Anticommuting sets for a compass model on a sawtooth ring of three triangles

Each site has a spin ½ with Pauli matrices X, Y, Z, and a string is a product of these. Enclose the lowest eigenvalue E₀ of
  (a) H = −Z₁Z₂ − Y₁Y₃ − X₁X₅ − X₁X₆ − X₂X₃ − X₃X₄ − Z₃Z₅ − Z₄Z₅ − Y₅Y₆
  (b) H = Z₁Z₂ + X₁X₃ + Y₁Y₅ + Y₁Y₆ + Y₂Y₃ + Z₃Z₄ + Z₃Z₅ + X₄X₅ + X₅X₆

Bounds are rounded outwards (lower ones down, upper ones up). Percentages come from the rounded numbers as printed.

(a) Giving each term its own lowest eigenvalue, E₀ ≥ −9. These terms anticommute:
  Z₁Z₂ with Y₁Y₃, X₁X₅, X₁X₆, X₂X₃
  Y₁Y₃ with X₁X₅, X₁X₆, X₂X₃, X₃X₄, Z₃Z₅
  X₁X₅ with Z₃Z₅, Z₄Z₅, Y₅Y₆
  X₁X₆ with Y₅Y₆
  X₂X₃ with Z₃Z₅
  X₃X₄ with Z₃Z₅, Z₄Z₅
  Z₃Z₅ with Y₅Y₆
  Z₄Z₅ with Y₅Y₆
A sum Σ aP of mutually anticommuting strings squares to Σ a², so it is at least −√(Σ a²). Splitting the terms into such groups,
  −Z₁Z₂ − X₂X₃ ≥ −√(1 + 1) = −√2
  −Y₁Y₃ − X₃X₄ − Z₃Z₅ ≥ −√(1 + 1 + 1) = −√3
  −X₁X₅ − Z₄Z₅ − Y₅Y₆ ≥ −√(1 + 1 + 1) = −√3
  −X₁X₆ ≥ −1
and E₀ ≥ −1 − √2 − 2√3 ≥ −5.8784.

Putting a = ⟨P⟩ gives Σ⟨P⟩² ≤ 1 on any such set. These inequalities can be added with weights, even where the sets overlap. The weighted sets
  1 × {Z₁Z₂, Y₁Y₃, X₂X₃}
  1 × {Y₁Y₃, X₂X₃, Z₃Z₅}
  2 × {Y₁Y₃, X₃X₄, Z₃Z₅}
  2 × {Z₁Z₂, Y₁Y₃, X₁X₆}
  3 × {X₁X₅, Z₄Z₅, Y₅Y₆}
add up to 3⟨Z₁Z₂⟩² + 6⟨Y₁Y₃⟩² + 3⟨X₁X₅⟩² + 2⟨X₁X₆⟩² + 2⟨X₂X₃⟩² + 2⟨X₃X₄⟩² + 3⟨Z₃Z₅⟩² + 3⟨Z₄Z₅⟩² + 3⟨Y₅Y₆⟩² ≤ 9. By Cauchy–Schwarz, with each squared coupling divided by its coefficient in that sum,
  ⟨H⟩² ≤ 9·(1/3 + 1/6 + 1/3 + 1/2 + 1/2 + 1/2 + 1/3 + 1/3 + 1/3) = 30,
so E₀ ≥ −√30 ≥ −5.4773.

For an upper bound, take these blocks side by side (unnormalized, with Z = 1 on ↑):
  4|↑↑↑⟩ − 3|↑↑↓⟩ − 3|↑↓↑⟩ + 2|↑↓↓⟩ + 2|↓↑↑⟩ − 3|↓↑↓⟩ − 3|↓↓↑⟩ + 4|↓↓↓⟩ on sites 1, 2 and 3, with ⟨X₁⟩ = ⟨X₂X₃⟩ = 17/19, ⟨X₃⟩ = −18/19, ⟨Z₃⟩ = 0, ⟨Y₁Y₃⟩ = ⟨Z₁Z₂⟩ = 6/19
  2|↑↑↑⟩ + 3|↑↑↓⟩ + 2|↑↓↑⟩ + |↑↓↓⟩ − |↓↑↑⟩ − 2|↓↑↓⟩ − 3|↓↓↑⟩ − 2|↓↓↓⟩ on sites 4, 5 and 6, with ⟨X₄⟩ = −8/9, ⟨X₅⟩ = 7/9, ⟨Z₅⟩ = 0, ⟨X₆⟩ = 8/9, ⟨Z₄Z₅⟩ = ⟨Y₅Y₆⟩ = 4/9
A term's mean is the product of its parts' means in the blocks. This gives ⟨H⟩ = −6/19 − 6/19 − (17/19)·(7/9) − (17/19)·(8/9) − 17/19 − (−18/19)·(−8/9) − 4/9 − 4/9 = −812/171 ≤ −4.7485.

Hence −5.4773 ≤ E₀ ≤ −4.7485, a gap of 15% of the trial energy's depth below the spectrum's mean (at 0). Numerically (uncertified) E₀ ≈ −5.1113, so the lower bound has 50% of the slack.

(b) Term by term, E₀ ≥ −9. These terms anticommute:
  Z₁Z₂ with X₁X₃, Y₁Y₅, Y₁Y₆, Y₂Y₃
  X₁X₃ with Y₁Y₅, Y₁Y₆, Y₂Y₃, Z₃Z₄, Z₃Z₅
  Y₁Y₅ with Z₃Z₅, X₄X₅, X₅X₆
  Y₁Y₆ with X₅X₆
  Y₂Y₃ with Z₃Z₄, Z₃Z₅
  Z₃Z₄ with X₄X₅
  Z₃Z₅ with X₄X₅, X₅X₆
Grouping the terms,
  X₁X₃ + Y₂Y₃ + Z₃Z₄ ≥ −√(1 + 1 + 1) = −√3
  X₄X₅ + Z₃Z₅ + Y₁Y₅ ≥ −√(1 + 1 + 1) = −√3
  X₅X₆ + Y₁Y₆ ≥ −√(1 + 1) = −√2
  Z₁Z₂ ≥ −1
and E₀ ≥ −1 − √2 − 2√3 ≥ −5.8784.

The weighted sets
  1 × {Z₁Z₂, X₁X₃, Y₂Y₃}
  5 × {X₁X₃, Y₂Y₃, Z₃Z₄}
  1 × {Z₃Z₄, X₄X₅}
  4 × {Y₁Y₅, Z₃Z₅, X₄X₅}
  4 × {Y₁Y₅, Z₃Z₅, X₅X₆}
  5 × {Z₁Z₂, X₁X₃, Y₁Y₆}
  1 × {Y₁Y₆, X₅X₆}
add up to 6⟨Z₁Z₂⟩² + 11⟨X₁X₃⟩² + 8⟨Y₁Y₅⟩² + 6⟨Y₁Y₆⟩² + 6⟨Y₂Y₃⟩² + 6⟨Z₃Z₄⟩² + 8⟨Z₃Z₅⟩² + 5⟨X₄X₅⟩² + 5⟨X₅X₆⟩² ≤ 21. By Cauchy–Schwarz,
  ⟨H⟩² ≤ 21·(1/6 + 1/11 + 1/8 + 1/6 + 1/6 + 1/6 + 1/8 + 1/5 + 1/5) = 6503/220,
so E₀ ≥ −5.4369.

For an upper bound, take these blocks side by side:
  7|↑↑↑⟩ + 4|↑↑↓⟩ − 2|↑↓↑⟩ − 4|↑↓↓⟩ − |↓↑↑⟩ + 3|↓↑↓⟩ + 2|↓↓↑⟩ on sites 1, 5 and 6, with ⟨X₁⟩ = 2/99, ⟨Z₁⟩ = 71/99, ⟨X₅⟩ = −64/99, ⟨Z₅⟩ = 17/33, ⟨Y₁Y₅⟩ = −16/33, ⟨Y₁Y₆⟩ = −2/3, ⟨X₅X₆⟩ = −20/33
  |↑↑↑⟩ + |↑↑↓⟩ + 5|↓↓↑⟩ + 2|↓↓↓⟩ on sites 2, 3 and 4, with ⟨Z₂⟩ = ⟨Z₃⟩ = −27/31, ⟨X₃⟩ = 0, ⟨X₄⟩ = 22/31, ⟨Y₂Y₃⟩ = −14/31, ⟨Z₃Z₄⟩ = −21/31
This gives ⟨H⟩ = (71/99)·(−27/31) − 16/33 − 2/3 − 14/31 − 21/31 + (−27/31)·(17/33) + (22/31)·(−64/99) − 20/33 ≤ −4.4187.

Hence −5.4369 ≤ E₀ ≤ −4.4187, a gap of 23% of the trial energy's depth below the spectrum's mean (at 0). Numerically E₀ ≈ −4.9217, so the lower bound has 51% of the slack.